The head of the 2 ← 0 band of ⁸⁴Kr¹⁹F⁺

For the ¹Σ⁺ state of ⁸⁴Kr¹⁹F⁺, let ρ = r/(1.747 Å) > 0 be the scaled bond length and z = 1 − 1/ρ. At rotational quantum number J, in cm⁻¹,

H_J = 0.3566(−d²/dρ² + J(J + 1)/ρ²) + V, V = 293600z² − 491000z³ − 488000z⁴ − 996000z⁵ + 15000000z⁶.

The constant B = 0.3566 belongs to the reduced mass 15.491 u. V was fitted to CCSD(T)/def2-TZVPP energies from 1.55 to 2.06 Å (rms error 4 cm⁻¹ about its unrounded minimum) and made to keep a single well outside that range; the rounded numbers define H_J.

Its eigenvalues are E(v, J), v = 0, 1, …. The R branch has lines R(J) = E(2, J + 1) − E(0, J). Find a J at which they stop rising and turn back, and prove it. All claims are about this model, not about experiment.

Bounds, including derived ones, are rounded outwards (lower ones down, upper ones up). Widths come from the rounded bounds, not all of which are printed.

An uncertified grid solution has rotational constants B₀ = 0.355007 and B₂ = 0.348449. With m = J + 1 the lines are then near 1260.47 + 0.703456m − 0.006558m², highest at J ≈ 52.6. The centrifugal term −4Dm³, with D = 0.3566²/293600 = 4.33×10⁻⁷, moves this to 51.54, and the grid's own lines peak at J = 51. A proof needs opposite signs for

R(51) − R(50) = E(2, 52) − E(2, 51) − E(0, 51) + E(0, 50),
R(52) − R(51) = E(2, 53) − E(2, 52) − E(0, 52) + E(0, 51).

Upper bounds alone decide neither. Sharp lower bounds up to v = 2 need a rough one on v = 3. Sturm's theorem gives V ≥ 186000(z − 0.002)² − 3 on z < 1. This Kratzer potential has the exact levels 186000·0.998²·(1 − g/n²) − 3, with g = 186000/0.3566 = 521592.821 and n = v + ½ + √(g + (J + ½)²). Hence E(3, 50) ≥ 2668 (n = 727.477259), E(3, 51) ≥ 2703.3 (n = 727.547699), E(3, 52) ≥ 2739.4 (n = 727.619514) and E(3, 53) ≥ 2776.1 (n = 727.692703).

At J = 52, the 3 functions ρ^(882.9 + k) exp(−873ρ), k = 0, 1, 2, have Ritz values θ = 1297.21, 1924.56, 2540.78, rounded up. The residuals (H − θᵢ)φᵢ of the Ritz vectors have the Gram matrix

G ≈ [283.70, −122.15, 19.563; −122.15, 1110.0, −365.35; 19.563, −365.35, 2669.3].

The distances to 2739.4 are d = 1442.2, 814.84, 198.63. Lehmann's lower bounds are the eigenvalues of the matrix form of Temple's formula,

θᵢδᵢⱼ − Gᵢⱼ/√(dᵢdⱼ) ≈ [1297.01, 0.11, −0.04; 0.11, 1923.20, 0.91; −0.04, 0.91, 2527.33],

namely E(0, 52) ≥ 1297.00, E(1, 52) ≥ 1923.19 and E(2, 52) ≥ 2527.33.

The table's first two rows take their upper bounds from ρ^882.9 to ρ^884.9, times exp(−873ρ), and each later row adds one power at either end. Widths of enclosures are relative to 2B = 0.7132, the spacing of lines near the band's origin. Bounds that are not printed are kept to 7 decimals. Lehmann's times leave out optimizing the Kratzer potential and the exponents.

lower bounds | width of E(0, 52) | width of E(2, 52) | R(51) − R(50) | R(52) − R(51) | time
Kratzer | 10100% | 42600% | [−376, 377] | [−376, 377] | 300 ms
Lehmann, 3 functions | 29% | 1890% | [−14, 14] | [−14, 14] | 30 ms
Lehmann, 5 functions | 0.039% | 1830% | [−14, 14] | [−13, 14] | 30 ms
Lehmann, 7 functions | 0.0011% | 6.4% | [−0.042, 0.051] | [−0.056, 0.037] | 30 ms
Lehmann, 9 functions | 5.6×10⁻⁵% | 0.39% | [0.0017, 0.0071] | [−0.0128, −0.0070] | 30 ms
Lehmann, 11 functions | 1.4×10⁻⁵% | 0.015% | [0.00436, 0.00458] | [−0.00988, −0.00965] | 40 ms
Lehmann, 13 functions | 1.4×10⁻⁵% | 0.00017% | [0.0044717, 0.0044742] | [−0.0097682, −0.0097655] | 60 ms

Both signs are first decided with 9 functions. The last row gives

J | E(0, J) | E(2, J + 1) | R(J)
50 | [1224.4055248, 1224.4055249] | [2503.3440787, 2503.3440798] | [1278.9385538, 1278.9385550]
51 | [1260.3835457, 1260.3835458] | [2539.3265725, 2539.3265737] | [1278.9430267, 1278.9430280]
52 | [1297.0575822, 1297.0575823] | [2575.9908421, 2575.9908434] | [1278.9332598, 1278.9332612]

So the R branch of ⁸⁴Kr¹⁹F⁺ turns back at J = 51, about 18.5 cm⁻¹ above the band's origin. The rigid estimate 52.6 is 2 lines too late, and the corrected one, 51.54, is 1 line too late.

Gaps and ratios use the printed bounds unless stated. Intermediate decimals and uncertified values are each rounded from full precision.